Temple and Schur bounds for Mn₄ as a butterfly

Sites 1, 2 are Mn³⁺ (s = 2); sites 3, 4 are Mn²⁺ (s = 5/2). H = Σ J Sᵢ·Sⱼ over 5 bonds (model values, cm⁻¹):
J = 12 on 2–4
J = 10 on 1–4
J = 3 on 1–2
J = −2 on 1–3, 2–3
Bound E(S), the lowest energy of total spin S, and find the ground state's spin.

Bounds are rounded outwards (lower ones down, upper ones up), and the squared elements w and the terms of Schur's sum are rounded up. Errors and differences come from the printed numbers.

With S(…) summing spins, H is H₀ = 3 S₁·S₂ + 10 S(1,2)·S₄ − 2 S(1,2,4)·S₃ plus V = 2 S₂·S₄ + 2 S₃·S₄. If S(1,2) and S(1,2,4) have spins a and b, H₀ has Kambe's levels ε = −3.5 a(a+1) + 6 b(b+1) − S(S+1) − 53. Piece by piece,
  2 S₄·S(2,3) ≥ −2×(5/2)×(9/2 + 1) = −27.5
So V ≥ −27.5.

By Weyl, a sector's nth level is at least its nth ε − 27.5; ρ is this bound for n = 2. Its first Kambe state has ⟨H⟩ = η ≥ E, where each bond of V adds J × projection factors × the dot product of the groups it joins. V's squared elements w to other states follow from 6j symbols, and only nonzero ones are listed. Temple gives E ≥ η − Σw/(ρ − η) if η < ρ. The Schur complement gives E ≥ L if L < ρ and Σ w/(ε − 27.5 − L) ≤ η − L.

S = 4, 19 multiplets: (a, b) = (4, 3/2) at ε = −120.5, (3, 3/2) at −92.5, (4, 5/2) at −90.5, (2, 3/2) at −71.5, …
  η = −120.5 + 2×(1/2)×(−25/2) + 2×(−1)×(15/4) = −140.5, and ρ = −120.
  To (3, 3/2) at −92.5: w = 2²×135/112 < 4.822
  To (4, 5/2) at −90.5: w = 2²×50/3 < 66.67
  Temple: E ≥ −140.5 − 71.492/20.5 ≥ −143.99.
  Schur: L = −143.34 works, as 4.822/23.34 + 66.67/25.34 ≤ 0.207 + 2.632 = 2.839 ≤ 2.84.

S = 3, 20 multiplets: (a, b) = (4, 3/2) at ε = −112.5, (3, 1/2) at −102.5, (3, 3/2) at −84.5, (4, 5/2) at −82.5, …
  η = −112.5 + 2×(1/2)×(−25/2) + 2×(−1)×(−1/4) = −124.5, and ρ = −130.
  To (3, 3/2) at −84.5: w = 2²×135/112 < 4.822
  To (4, 5/2) at −82.5: w = 2²×18 = 72
  Temple fails, as η ≥ ρ.
  Schur: L = −130.01 works, as 4.822/18.01 + 72/20.01 ≤ 0.268 + 3.599 = 3.867 ≤ 5.51. Only L < ρ stops L from rising, although V doesn't couple the first state to the second.

S = 2, 18 multiplets: (a, b) = (4, 3/2) at ε = −106.5, (3, 1/2) at −96.5, (3, 3/2) at −78.5, (4, 5/2) at −76.5, …
  η = −106.5 + 2×(1/2)×(−25/2) + 2×(−1)×(−13/4) = −112.5, and ρ = −124.
  To (3, 3/2) at −78.5: w = 2²×135/112 < 4.822
  To (4, 5/2) at −76.5: w = 2²×12 = 48
  Temple fails, as η ≥ ρ.
  Schur: L = −124.01 works, as 4.822/18.01 + 48/20.01 ≤ 0.268 + 2.399 = 2.667 ≤ 11.51. Only L < ρ stops L from rising, although V doesn't couple the first state to the second.

S = 5, 15 multiplets: (a, b) = (4, 5/2) at ε = −100.5, (3, 5/2) at −72.5, (4, 7/2) at −58.5, (2, 5/2) at −51.5, …
  η = −100.5 + 2×(1/2)×(−10) + 2×(−1/7)×(25/4) = −786/7, between −112.286 and −112.285, and ρ = −100.
  To (3, 5/2) at −72.5: w = 2²×20/7 < 11.43
  To (4, 7/2) at −58.5: w = 2²×825/49 < 67.35
  Temple: E ≥ −112.286 − 78.78/12.285 ≥ −118.70.
  Schur: L = −115.33 works, as 11.43/15.33 + 67.35/29.33 ≤ 0.746 + 2.297 = 3.043 ≤ 3.044.

Diagonalization certifies −142.28144 ≤ E(4) ≤ −142.28143. Errors from that upper end, relative to η − E ≈ −140.5 + 142.28143 = 1.78143, with Schur and Ritz keeping the lowest Kambe states exactly:
  Weyl: ≥ −148 (321%)
  Temple: ≥ −143.99 (95.9%)
  1 state: ≥ −143.34 (59%), ≤ −140.5 (100%)
  2 states: ≥ −143.26 (55%), ≤ −140.62 (93%)
  3 states: ≥ −142.301 (1.1%), ≤ −142.227 (3.1%)
  5 states: ≥ −142.293 (0.65%), ≤ −142.244 (2.1%)
  9 states: ≥ −142.28157 (<0.01%), ≤ −142.28084 (0.033%)
Second-order perturbation theory, −140.5 − 4.822/28 − 66.67/30 ≈ −142.89, is too low by 34% of η − E.

For other spins Weyl gives E(1) ≥ −130 from (4, 3/2), E(0) ≥ −98 from (4, 5/2), E(6) ≥ −98 from (4, 7/2), and no less for the rest. So S = 4 is lowest, by between −130.01 + 142.28143 = 12.27143 and −124.5 + 142.28144 = 17.78144 cm⁻¹.